An electron in a tetragonal nanocrystal with 12 facets

In nm, the crystal is cut out by x ≤ 2 and x + y + z ≤ 4, with their images under all sign changes and the exchange of x and y. Bound the lowest eigenvalue λ of the continuum −∇² with hard walls, and the confinement energy 38.1λ/m meV for an effective mass of m = 0.25 electron masses.

Bounds are rounded outwards (lower ones down, upper ones up). Gaps, percentages and energies in meV come from the printed bounds.

facet | copies | corners | area | distance from (0, 0, 0) | copies×area/distance
x = 2 | 4 | (2, 0, −2), (2, 2, 0), (2, 0, 2), (2, −2, 0) | 8 | 2 | 16
x + y + z = 4 | 8 | (2, 2, 0), (0, 2, 2), (0, 0, 4), (2, 0, 2) | 4√3 | 4√3/3 | 24

The volume is 64/3 + 128/3 = 64, and a ball of that volume has a lower level (Faber–Krahn), so λ ≥ 1.602. A trial state that is constant on scaled copies of the surface gives λ ≤ π²Σ(area/distance)/(3×volume) ≈ π²×40.000/(3×64.000), at most 2.057.

The section at height z or −z has the area S = 16 − 2z² for 0 ≤ z ≤ 2 and 32 − 16z + 2z² for 2 ≤ z ≤ 4. By Faber–Krahn in the plane it costs at least V = (2.4048255…)²π/S, so the lowest level of −f″ + Vf is a lower bound. With each slab's least V, integrate −f″ + Vf = 1.57f downwards from f(4) = 0:

down to z | largest S | V ≥ | −f′/f
3.75 | 0.1250 | 145 | 12.0
3.5 | 0.5000 | 36.3 | 6.11
3.25 | 1.125 | 16.1 | 4.08
3 | 2.000 | 9.08 | 3.03
2.75 | 3.125 | 5.81 | 2.36
2.5 | 4.500 | 4.03 | 1.89
2.25 | 6.125 | 2.96 | 1.52
2 | 8.000 | 2.27 | 1.23
1.75 | 9.875 | 1.83 | 0.994
1.5 | 11.50 | 1.57 | 0.796
1.25 | 12.88 | 1.41 | 0.630
1 | 14.00 | 1.29 | 0.483
0.75 | 14.88 | 1.22 | 0.352
0.5 | 15.50 | 1.17 | 0.231
0.25 | 15.88 | 1.14 | 0.116
0 | 16.00 | 1.13 | 0.0044

With no node and f still growing at the middle, λ ≥ 1.57. Among states even under x → −x, y → −y and z → −z, Liu's Crouzeix–Raviart bound (8420 faces) puts the first two levels above 1.68 and 4.22. Given the second, Lehmann–Goerisch turns each Ritz upper bound into a lower one, here with polynomials on 41 tetrahedra:

degree | functions | lower | upper | gap/upper | time
2 | 57 | 1.741 | 1.771 | 1.7% | 10 ms
3 | 188 | 1.7528 | 1.7540 | 0.068% | 20 ms
4 | 442 | 1.75325 | 1.75349 | 0.014% | 40 ms
6 | 1483 | 1.753365 | 1.753395 | 0.0017% | 0.2 s

With 1.753365 ≤ λ ≤ 1.753395, the energy is 267.212 to 267.218 meV, of which Faber–Krahn proves 91% and the slices 90%. The lowest level that is odd under x → −x lies in [3.81638, 3.81731], by the same method, so it is 314.39 to 314.55 meV higher. The lowest level that is odd under z → −z lies in [3.05700, 3.05752], by the same method, so it is 198.66 to 198.76 meV higher.